Diamagnetism and the Landau bound combined

(a) A particle in the plane has H = Π² + V, where Π = p − A and ħ = 2m = 1. The field curl A is B = r² + 2, and V = r. Enclose its lowest energy E₀ over all angular momenta.
(b) As in (a), with V = 2r.

Bounds are rounded outwards (lower ones down, upper ones up). Gaps and percentages come from the rounded numbers as printed.

(a) As [Π₁, Π₂] = iB, Π² − B is a square. By the diamagnetic inequality also Π² ≥ div W − W² for any radial field W, with div W = W′ + W/r. Mixing them in shares θ and 1 − θ gives H ≥ U = V + θB + (1 − θ)(div W − W²).

θ = 1 has U = r² + r + 2, and so E₀ ≥ 2.

θ = 0 with W = 1 has
  U = r + (1/r − 1) = r − 1 + 1/r
  r(U − 1) = r² − 2r + 1 = (r − 1)² ≥ 0
so E₀ ≥ 1.

θ = 3/4 with W = 5r/3 + 1/3 has
  U = r + (3/4)(r² + 2) + (1/4)(−25r²/9 − 10r/9 + 29/9 + 1/(3r)) = r²/18 + 13r/18 + 83/36 + 1/(12r)
  r(U − 14/5) = r³/18 + 13r²/18 − 89r/180 + 1/12 = (r − 1/3)²(r/18 + 6479/8640) + (3/320)(r − 1/27)² ≥ 0
so E₀ ≥ 14/5 = 2.8.

Upper bound. Take A azimuthal, of size r³/4 + r. Radial states see the potential r⁶/16 + r⁴/2 + r² + r. The state ψ = e^(−a²r²/2) has ⟨rⁿ⁺²⟩/⟨rⁿ⟩ = (n + 2)/(2a²) and ⟨r⟩ = √π/(2a), and kinetic energy a². So ⟨H⟩ = a² + 3/(8a⁶) + 1/a⁴ + 1/a² + √π/(2a), which has a minimum near a = 1.33, and a = 4/3 gives E₀ ≤ 16/9 + 2187/32768 + 81/256 + 9/16 + 3√π/8 < 3.389.

So 2.800 ≤ E₀ ≤ 3.389, a gap of 22% of ⟨Π²⟩ (2.70). Numerically (uncertified) E₀ ≈ 3.3770. On the same scale the lower bounds 2.000, 1.000 and 2.800 miss it by 51%, 88% and 21%, and the upper by 0.44%.

(b) θ = 1 has U = r² + 2r + 2, and so E₀ ≥ 2.

θ = 0 with W = 1 has
  U = 2r + (1/r − 1) = 2r − 1 + 1/r
  r(U − 9/5) = 2r² − 14r/5 + 1 = 2(r − 7/10)² + 1/50 ≥ 0
so E₀ ≥ 9/5 = 1.8.

θ = 2/3 with W = 4r/3 + 2/3 has
  U = 2r + (2/3)(r² + 2) + (1/3)(−16r²/9 − 16r/9 + 20/9 + 2/(3r)) = 2r²/27 + 38r/27 + 56/27 + 2/(9r)
  r(U − 16/5) = 2r³/27 + 38r²/27 − 152r/135 + 2/9 = (r − 2/5)²(2r/27 + 58/45) + (8/45)(r − 3/10)² ≥ 0
so E₀ ≥ 16/5 = 3.2.

Upper bound. Take A azimuthal, of size r³/4 + r. Radial states see the potential r⁶/16 + r⁴/2 + r² + 2r. The state ψ = e^(−a²r²/2) has ⟨rⁿ⁺²⟩/⟨rⁿ⟩ = (n + 2)/(2a²) and ⟨r⟩ = √π/(2a), and kinetic energy a². So ⟨H⟩ = a² + 3/(8a⁶) + 1/a⁴ + 1/a² + √π/a, which has a minimum near a = 1.38, and a = 4/3 gives E₀ ≤ 16/9 + 2187/32768 + 81/256 + 9/16 + 3√π/4 < 4.053.

So 3.200 ≤ E₀ ≤ 4.053, a gap of 31% of ⟨Π²⟩ (2.74). Numerically (uncertified) E₀ ≈ 4.0391. On the same scale the lower bounds 2.000, 1.800 and 3.200 miss it by 74%, 82% and 31%, and the upper by 0.51%.